BC₂¹⁶⁺ as an equilateral triangle: a two-sided bound from Temple's inequality, with the next level bounded by Sturmians

An electron moves around these fixed nuclei, with positions (x, y, z) in bohr:
  1: charge 5 at (0.215, 0, 0)
  2: charge 6 at (−0.062, 0.16, 0)
  3: charge 6 at (−0.062, −0.16, 0)
E is the ground-state energy. In atomic units, without the constant repulsion between the nuclei, H = −∇²/2 + V, where V is the sum over the nuclei of −(charge)/(distance from the nucleus). Write Δ for ∇².
A variational calculation with many Gaussians gives E ≈ −58.82 (computed). It guides the search, but the proof does not rely on it. The task is to bound E from both sides, without a basis set. Proved bounds are rounded outwards at each step, and the window comes from the printed bounds.

Let E₁ be the next level among states that are even in y and z, as the lowest one is. On these states (H − E)(H − E₁) ≥ 0, as no level lies between. For a trial state with mean ⟨H⟩ < E₁ and variance σ² = ⟨H²⟩ − ⟨H⟩², that gives
  ⟨H⟩ − σ²/(E₁ − ⟨H⟩) ≤ E ≤ ⟨H⟩ (Temple's inequality).
E₁ may be replaced by a proved lower bound that is still above ⟨H⟩, but not by a variational estimate, which is too high. So first bound E₁ from below.

Let T = (k² − ∇²)/2. By the Birman–Schwinger principle, H has as many levels below −k²/2 as −kT⁻¹V has eigenvalues above k. For one nucleus of charge Z, that operator's eigenvalues are Z/n, and its eigenfunctions are the Sturmians of shell n, which are hydrogen-like orbitals that all have the exponent k. Keep the shells n ≤ N on each nucleus, and raise its other eigenvalues to Z/(N + 1). In the inner product ⟨f|T|g⟩, that gives
  −kT⁻¹V ≤ C + F,
where the number C is the sum of Z/(N + 1) over the nuclei, and F is the sum of Z(1/n − 1/(N + 1)) times the projection on each shell that is kept. F has finite rank, so its eigenvalues are those of a small matrix of the Sturmians' overlaps. These are polynomials times exponentials, such as (1 + kR) exp(−kR) for two 1s Sturmians a distance R apart. If C plus F's second largest eigenvalue on these states is at most k, then E₁ ≥ −k²/2. Each step tries one more shell on each group of nuclei, up to N = 3, and keeps the best if it gains enough. Here are the smallest such k, rounded up, as shells are added, where N is listed for the groups of nuclei {1} and {2, 3}:
  N | size of the matrix | C | k | F's two largest eigenvalues | −k²/2, rounded down
  1, 1 | 2 | 8.500 | 10.8 | 3.675, 2.247 | −58.4
  2, 1 | 4 | 7.667 | 10.6 | 4.183, 2.870 | −56.2
  1, 2 | 5 | 6.500 | 9.19 | 5.555, 2.688 | −42.3 (kept)
  2, 2 | 7 | 5.667 | 8.92 | 6.248, 3.245 | −39.8 (kept)
  1, 3 | 11 | 5.500 | 8.92 | 6.577, 3.410 | −39.8
  3, 2 | 11 | 5.250 | 8.86 | 6.654, 3.604 | −39.3
  2, 3 | 13 | 4.667 | 8.6 | 7.337, 3.928 | −37.0 (kept)
One more step, not shown, raises the bound by less than 5% of its distance from the computed E, so it is not kept. At k = 8.6, the condition was verified in interval arithmetic, which proves E₁ ≥ −37.

Terms that are alike share a coefficient, and are written as sums:
  Σ is over all the nuclei
  Σ_A is over nucleus 1
  Σ_B is over nuclei 2 and 3
  Σ_K is over the pairs (1, 2) and (1, 3), 0.32 apart
  Σ_L is over the pair (2, 3), 0.32 apart
  Σ_T is over the triple (1, 2, 3)
Inside a sum, a, b and d are the electron's distances from the first, second and third nucleus. So |∇a| = 1 and Δa = 2/a, and c = ∇a·∇b is the cosine of the angle between the directions to the two nuclei. Also r² = x² + y² + z².

Now take ψ = P, with P a combination of Slater-like functions, so that Hψ = VP − ΔP/2. The variance is the mean square of Hψ/ψ − ⟨H⟩, the deviation of the local energy. The tables of regions show where that is large, but do not steer the search. Each round scans a fixed list of functions, with exponents and constants sized from the variational calculation, skipping any that are nearly combinations of those in use. Of the candidates that do not raise ⟨H⟩ too far, it keeps the one that gives the least σ². The others shown are sampled afterwards, favouring a low σ² or ⟨H⟩ but leaving out near-ties with the one kept. These rounds are only computed, and the last state is then treated rigorously.

Using the computed E, draw an exponent at random near 0.9√(−2E), and round it. Start with equal orbitals on all the nuclei, P = Σ(exp(−9.6a)).
Then ⟨H⟩ ≈ −56.0 and σ² ≈ 720. Temple's correction is about 720/19 ≈ 38.

Round 1. The variance comes from these regions:
  region | probability | share of σ² | mean deviation there
  within 0.1 of nucleus 1 | 8% | 43% | 33
  within 0.1 of nucleus 2 or 3 | 17% | 41% | 19
  in between | 69% | 16% | −9
  over 0.3 from every nucleus | 6% | under 0.5% | −3.4
Some of the candidates have these Laplacians:
  f = exp(−9.6√(0.03 + r²)), Δf = (92.16r²/(0.03 + r²) + 9.6r²/((0.03 + r²)√(0.03 + r²)) − 28.8/√(0.03 + r²)) exp(−9.6√(0.03 + r²)).
  f = Σ_B(a exp(−30a)), Δf = Σ_B((2/a − 120 + 900a) exp(−30a)).
  f = Σ_K(a exp(−9.6b)), Δf = Σ_K((2/a − 19.2a/b + 92.16a − 19.2c) exp(−9.6b)).
With the coefficients that minimize σ² for each of the 90 candidates, the results include:
  function | its coefficient | ⟨H⟩ | σ²
  exp(−9.6√(0.03 + r²)) | 4.7 | −58.60 | 50.8
  Σ_B(a exp(−30a)) | 3.0 | −55.80 | 649
  Σ_K(a exp(−9.6b)) | 1.3 | −55.60 | 696
  Σ_T(exp(−3.2a − 3.2b − 3.2d)) | 8.8 | −58.54 | 20.0
Keep Σ_T(exp(−3.2a − 3.2b − 3.2d)). Rounded, P = Σ(exp(−9.6a)) + 9 Σ_T(exp(−3.2a − 3.2b − 3.2d)).
Then ⟨H⟩ ≈ −58.54 and σ² ≈ 20. Temple's correction is about 20/22 ≈ 0.91.

Round 2. The variance comes from these regions:
  region | probability | share of σ² | mean deviation there
  within 0.1 of nucleus 1 | 6% | 47% | 8
  within 0.1 of nucleus 2 or 3 | 13% | 22% | −5
  in between | 75% | 30% | 0.1
  over 0.3 from every nucleus | 6% | 1% | 1.0
Some of the candidates have these Laplacians:
  f = Σ_L(exp(−7.68a − 1.92b) + exp(−1.92a − 7.68b)), Δf = Σ_L((−15.36/a − 3.84/b + 3.6864(17 + 8c)) exp(−7.68a − 1.92b) + (−3.84/a − 15.36/b + 3.6864(17 + 8c)) exp(−1.92a − 7.68b)).
  f = x exp(−9.6√(0.03 + r²))/(0.03 + r²), Δf = (−48x/((0.03 + r²)√(0.03 + r²)) − 10x/(0.03 + r²)² + 92.16r²x/(0.03 + r²)² + 48r²x/((0.03 + r²)²√(0.03 + r²)) + 8r²x/(0.03 + r²)³) exp(−9.6√(0.03 + r²)).
  f = Σ_K(exp(−4.8a − 4.8b)/(a + b)), Δf = Σ_K((−9.6/(a(a + b)) − 9.6/(b(a + b)) + 46.08(1 + c)/(a + b) − 2/(a(a + b)²) − 2/(b(a + b)²) + 19.2(1 + c)/(a + b)² + 4(1 + c)/(a + b)³) exp(−4.8a − 4.8b)).
  f = Σ_K(exp(−9.6a − 4.8b)), Δf = Σ_K((−19.2/a − 9.6/b + 23.04(5 + 4c)) exp(−9.6a − 4.8b)).
With the coefficients that minimize σ² for each of the 89 candidates, the results include:
  function | its coefficient | ⟨H⟩ | σ²
  Σ_L(exp(−7.68a − 1.92b) + exp(−1.92a − 7.68b)) | 1.9 | −58.782 | 4.53
  x exp(−9.6√(0.03 + r²))/(0.03 + r²) | −0.090 | −58.578 | 19.4
  Σ_K(exp(−4.8a − 4.8b)/(a + b)) | −0.24 | −58.646 | 13.4
  Σ_K(exp(−9.6a − 4.8b)) | −1.0 | −58.728 | 5.78
Keep Σ_L(exp(−7.68a − 1.92b) + exp(−1.92a − 7.68b)). Rounded, P = Σ(exp(−9.6a)) + 10 Σ_T(exp(−3.2a − 3.2b − 3.2d)) + 2 Σ_L(exp(−7.68a − 1.92b) + exp(−1.92a − 7.68b)).
Then ⟨H⟩ ≈ −58.78 and σ² ≈ 4.5. Temple's correction is about 4.5/22 ≈ 0.20.

Round 3. The variance comes from these regions:
  region | probability | share of σ² | mean deviation there
  within 0.1 of nucleus 1 | 4% | 10% | −0.5
  within 0.1 of nucleus 2 or 3 | 15% | 23% | −0.3
  in between | 75% | 64% | within ±0.05
  over 0.3 from every nucleus | 6% | 3% | 1.2
Some of the candidates have these Laplacians:
  f = Σ_L(exp(−4.8a − 4.8b)), Δf = Σ_L((−9.6/a − 9.6/b + 46.08(1 + c)) exp(−4.8a − 4.8b)).
  f = Σ_B(a exp(−15a)), Δf = Σ_B((2/a − 60 + 225a) exp(−15a)).
  f = Σ_K(exp(−7.5a − 7.5b)), Δf = Σ_K((−15/a − 15/b + 112.5(1 + c)) exp(−7.5a − 7.5b)).
  f = Σ_K(ab exp(−7.5a − 7.5b)), Δf = Σ_K((2a/b + 2b/a − 15a(2 + c) − 15b(2 + c) + 2c + 112.5ab(1 + c)) exp(−7.5a − 7.5b)).
  f = Σ_L(exp(−4.8a − 9.6b) + exp(−9.6a − 4.8b)), Δf = Σ_L((−9.6/a − 19.2/b + 23.04(5 + 4c)) exp(−4.8a − 9.6b) + (−19.2/a − 9.6/b + 23.04(5 + 4c)) exp(−9.6a − 4.8b)).
With the coefficients that minimize σ² for each of the 88 candidates, the results include:
  function | its coefficient | ⟨H⟩ | σ²
  Σ_L(exp(−4.8a − 4.8b)) | −1.9 | −58.791 | 3.88
  Σ_B(a exp(−15a)) | 1.0 | −58.786 | 3.79
  Σ_K(exp(−7.5a − 7.5b)) | −0.74 | −58.787 | 4.11
  Σ_K(ab exp(−7.5a − 7.5b)) | 32 | −58.804 | 1.92
  Σ_L(exp(−4.8a − 9.6b) + exp(−9.6a − 4.8b)) | −1.5 | −58.787 | 2.08
Keep Σ_K(ab exp(−7.5a − 7.5b)). Rounded, P = Σ(exp(−9.6a)) + 6.4 Σ_T(exp(−3.2a − 3.2b − 3.2d)) + 1.3 Σ_L(exp(−7.68a − 1.92b) + exp(−1.92a − 7.68b)) + 30 Σ_K(ab exp(−7.5a − 7.5b)).
Then ⟨H⟩ ≈ −58.804 and σ² ≈ 2.0. Temple's correction is about 2.0/22 ≈ 0.091.

Round 4. The variance comes from these regions:
  region | probability | share of σ² | mean deviation there
  within 0.1 of nucleus 1 | 5% | 14% | −0.3
  within 0.1 of nucleus 2 or 3 | 14% | 32% | −0.8
  in between | 75% | 48% | 0.1
  over 0.3 from every nucleus | 6% | 6% | 1.1
Some of the candidates have these Laplacians:
  f = y² exp(−15√(0.03 + r²)), Δf = (2 + 225r²y²/(0.03 + r²) + 15r²y²/((0.03 + r²)√(0.03 + r²)) − 105y²/√(0.03 + r²)) exp(−15√(0.03 + r²)).
  f = Σ_L((a − b)² exp(−4.8a − 4.8b)), Δf = Σ_L((4(a − b)/a − 9.6(a − b)²/a − 4(a − b)/b − 9.6(a − b)²/b + 4(1 − c) + 46.08(1 + c)(a − b)²) exp(−4.8a − 4.8b)).
  f = Σ_L((a + b)² exp(−4.8a − 4.8b)), Δf = Σ_L((4(a + b)/a − 9.6(a + b)²/a + 4(a + b)/b − 9.6(a + b)²/b + 4(1 + c) − 38.4(1 + c)(a + b) + 46.08(1 + c)(a + b)²) exp(−4.8a − 4.8b)).
  f = exp(−15√(0.03 + r²)), Δf = (225r²/(0.03 + r²) + 15r²/((0.03 + r²)√(0.03 + r²)) − 45/√(0.03 + r²)) exp(−15√(0.03 + r²)).
With the coefficients that minimize σ² for each of the 87 candidates, the results include:
  function | its coefficient | ⟨H⟩ | σ²
  y² exp(−15√(0.03 + r²)) | 64 | −58.812 | 1.13
  Σ_L((a − b)² exp(−4.8a − 4.8b)) | 3.2 | −58.805 | 1.77
  Σ_L((a + b)² exp(−4.8a − 4.8b)) | no gain (meaning under about 1%)
  exp(−15√(0.03 + r²)) | −2.1 | −58.805 | 1.25
Keep y² exp(−15√(0.03 + r²)). Rounded, P = Σ(exp(−9.6a)) + 7 Σ_T(exp(−3.2a − 3.2b − 3.2d)) + 1.4 Σ_L(exp(−7.68a − 1.92b) + exp(−1.92a − 7.68b)) + 27 Σ_K(ab exp(−7.5a − 7.5b)) + 60y² exp(−15√(0.03 + r²)).
Then ⟨H⟩ ≈ −58.811 and σ² ≈ 1.2. Temple's correction is about 1.2/22 ≈ 0.055.

Round 5. The variance comes from these regions:
  region | probability | share of σ² | mean deviation there
  within 0.1 of nucleus 1 | 4% | 22% | −1.1
  within 0.1 of nucleus 2 or 3 | 15% | 29% | −0.6
  in between | 75% | 40% | 0.1
  over 0.3 from every nucleus | 6% | 9% | 1.1
Some of the candidates have these Laplacians:
  f = Σ_K(ab exp(−4.8a − 4.8b)), Δf = Σ_K((2a/b + 2b/a − 9.6a(2 + c) − 9.6b(2 + c) + 2c + 46.08ab(1 + c)) exp(−4.8a − 4.8b)).
  f = Σ_L((a² − b²) exp(−15a) + (b² − a²) exp(−15b)), Δf = Σ_L((−90a + 30b²/a + 225a² − 225b² + 60bc) exp(−15a) + (30a²/b − 90b − 225a² + 60ac + 225b²) exp(−15b)).
  f = Σ_K(exp(−4.8a − 4.8b)), Δf = Σ_K((−9.6/a − 9.6/b + 46.08(1 + c)) exp(−4.8a − 4.8b)).
  f = Σ_B(exp(−9.6a)), Δf = Σ_B((92.16 − 19.2/a) exp(−9.6a)).
  f = Σ_A(a² exp(−9.6a)), Δf = Σ_A((6 − 57.6a + 92.16a²) exp(−9.6a)).
  f = Σ_K(b² exp(−9.6a)), Δf = Σ_K((6 − 19.2b²/a + 92.16b² − 38.4bc) exp(−9.6a)).
  f = Σ_K(exp(−9.6a)/(0.5 + b)), Δf = Σ_K((−19.2/(a(0.5 + b)) + 92.16/(0.5 + b) − 2/(b(0.5 + b)²) + 19.2c/(0.5 + b)² + 2/(0.5 + b)³) exp(−9.6a)).
With the coefficients that minimize σ² for each of the 86 candidates, the results include:
  function | its coefficient | ⟨H⟩ | σ²
  Σ_K(ab exp(−4.8a − 4.8b)) | −1.6 | −58.815 | 0.986
  Σ_L((a² − b²) exp(−15a) + (b² − a²) exp(−15b)) | −0.30 | −58.812 | 1.07
  Σ_K(exp(−4.8a − 4.8b)) | 1.0 | −58.810 | 0.852
  Σ_B(exp(−9.6a)) | 0.088 | −58.811 | 1.08
  Σ_A(a² exp(−9.6a)) | −2.2 | −58.815 | 0.965
  Σ_K(b² exp(−9.6a)) | −0.44 | −58.814 | 0.796
  Σ_K(exp(−9.6a)/(0.5 + b)) | no gain
Keep Σ_K(b² exp(−9.6a)). Rounded, P = Σ(exp(−9.6a)) + 6.3 Σ_T(exp(−3.2a − 3.2b − 3.2d)) + 1.2 Σ_L(exp(−7.68a − 1.92b) + exp(−1.92a − 7.68b)) + 27 Σ_K(ab exp(−7.5a − 7.5b)) + 60y² exp(−15√(0.03 + r²)) − 0.4 Σ_K(b² exp(−9.6a)).
Then ⟨H⟩ ≈ −58.814 and σ² ≈ 0.80. Temple's correction is about 0.80/22 ≈ 0.036.

Round 6. The variance comes from these regions:
  region | probability | share of σ² | mean deviation there
  within 0.1 of nucleus 1 | 4% | 12% | −0.9
  within 0.1 of nucleus 2 or 3 | 15% | 33% | −0.2
  in between | 75% | 47% | within ±0.05
  over 0.3 from every nucleus | 6% | 8% | 0.7
Some of the candidates have these Laplacians:
  f = Σ_K((b² − a²) exp(−15b)), Δf = Σ_K((30a²/b − 90b − 225a² + 60ac + 225b²) exp(−15b)).
  f = Σ_L(exp(−15a − 15b)), Δf = Σ_L((−30/a − 30/b + 450 + 450c) exp(−15a − 15b)).
  f = Σ_L((a − b) exp(−9.6a) + (b − a) exp(−9.6b)), Δf = Σ_L((2/a − 19.2(a − b)/a − 2/b + 19.2(c − 1) + 92.16(a − b)) exp(−9.6a) + (−2/a + 2/b − 19.2(b − a)/b + 19.2(c − 1) + 92.16(b − a)) exp(−9.6b)).
  f = Σ_A(a³ exp(−9.6a)), Δf = Σ_A((12a − 76.8a² + 92.16a³) exp(−9.6a)).
  f = Σ_B(exp(−15a)), Δf = Σ_B((225 − 30/a) exp(−15a)).
With the coefficients that minimize σ² for each of the 85 candidates, the results include:
  function | its coefficient | ⟨H⟩ | σ²
  Σ_K((b² − a²) exp(−15b)) | 0.83 | −58.8145 | 0.524
  Σ_K(exp(−9.6a − 4.8b)) | 0.51 | −58.8158 | 0.665
  Σ_L(exp(−15a − 15b)) | −3.5 | −58.8152 | 0.586
  Σ_L((a − b) exp(−9.6a) + (b − a) exp(−9.6b)) | 0.18 | −58.8151 | 0.708
  Σ_A(a³ exp(−9.6a)) | −1.3 | −58.8147 | 0.785
  Σ_B(exp(−15a)) | −0.062 | −58.8142 | 0.649
Keep Σ_K((b² − a²) exp(−15b)). Rounded, P = Σ(exp(−9.6a)) + 4.6 Σ_T(exp(−3.2a − 3.2b − 3.2d)) + 1.1 Σ_L(exp(−7.68a − 1.92b) + exp(−1.92a − 7.68b)) + 31 Σ_K(ab exp(−7.5a − 7.5b)) + 20y² exp(−15√(0.03 + r²)) − 0.7 Σ_K(b² exp(−9.6a)) + 0.83 Σ_K((b² − a²) exp(−15b)).
Then ⟨H⟩ ≈ −58.815 and σ² ≈ 0.54. Temple's correction is about 0.54/22 ≈ 0.025.

Round 7. The variance comes from these regions:
  region | probability | share of σ² | mean deviation there
  within 0.1 of nucleus 1 | 4% | 12% | −0.6
  within 0.1 of nucleus 2 or 3 | 15% | 24% | −0.1
  in between | 75% | 45% | within ±0.05
  over 0.3 from every nucleus | 6% | 19% | 0.4
Some of the candidates have these Laplacians:
  f = Σ_K((a + b) exp(−4.8a − 4.8b)), Δf = Σ_K((2/a − 9.6(a + b)/a + 2/b − 9.6(a + b)/b − 19.2(1 + c) + 46.08(1 + c)(a + b)) exp(−4.8a − 4.8b)).
  f = Σ_L(ab exp(−7.5a − 7.5b)), Δf = Σ_L((2a/b + 2b/a − 15a(2 + c) − 15b(2 + c) + 2c + 112.5ab(1 + c)) exp(−7.5a − 7.5b)).
  f = y² exp(−9.6√(0.1 + r²))/(0.1 + r²), Δf = (2/(0.1 + r²) − 67.2y²/((0.1 + r²)√(0.1 + r²)) − 14y²/(0.1 + r²)² + 92.16r²y²/(0.1 + r²)² + 48r²y²/((0.1 + r²)²√(0.1 + r²)) + 8r²y²/(0.1 + r²)³) exp(−9.6√(0.1 + r²)).
  f = Σ_B(a exp(−9.6a)), Δf = Σ_B((2/a − 38.4 + 92.16a) exp(−9.6a)).
  f = x² exp(−15√(0.03 + r²)), Δf = (2 + 225r²x²/(0.03 + r²) + 15r²x²/((0.03 + r²)√(0.03 + r²)) − 105x²/√(0.03 + r²)) exp(−15√(0.03 + r²)).
  f = Σ_A(exp(−30a)), Δf = Σ_A((900 − 60/a) exp(−30a)).
With the coefficients that minimize σ² for each of the 84 candidates, the results include:
  function | its coefficient | ⟨H⟩ | σ²
  Σ_K((a + b) exp(−4.8a − 4.8b)) | no gain
  Σ_L(ab exp(−7.5a − 7.5b)) | 7.1 | −58.8139 | 0.477
  y² exp(−9.6√(0.1 + r²))/(0.1 + r²) | −3.1 | −58.8163 | 0.420
  Σ_B(a exp(−9.6a)) | no gain
  x² exp(−15√(0.03 + r²)) | 15 | −58.8152 | 0.455
  Σ_L(exp(−15a − 15b)) | −2.6 | −58.8146 | 0.367
  Σ_A(exp(−30a)) | −0.0093 | −58.8148 | 0.508
Keep Σ_L(exp(−15a − 15b)). Rounded, P = Σ(exp(−9.6a)) + 4.8 Σ_T(exp(−3.2a − 3.2b − 3.2d)) + 1.2 Σ_L(exp(−7.68a − 1.92b) + exp(−1.92a − 7.68b)) + 30 Σ_K(ab exp(−7.5a − 7.5b)) + 18y² exp(−15√(0.03 + r²)) − 0.66 Σ_K(b² exp(−9.6a)) + 0.78 Σ_K((b² − a²) exp(−15b)) − 2.6 Σ_L(exp(−15a − 15b)).
Then ⟨H⟩ ≈ −58.815 and σ² ≈ 0.38. Temple's correction is about 0.38/22 ≈ 0.017.
One more round still finds a gain, but only seven rounds were planned, so stop here.

For the last state kept, integration with interval arithmetic on boxes, with separate bounds at the nuclei and far away, gives −58.8160 ≤ ⟨H⟩ ≤ −58.8131 and σ² ≤ 0.379. Temple's correction is at most 0.379/21.8 ≤ 0.0174, which proves −58.8334 ≤ E ≤ −58.8131, a window of 0.020.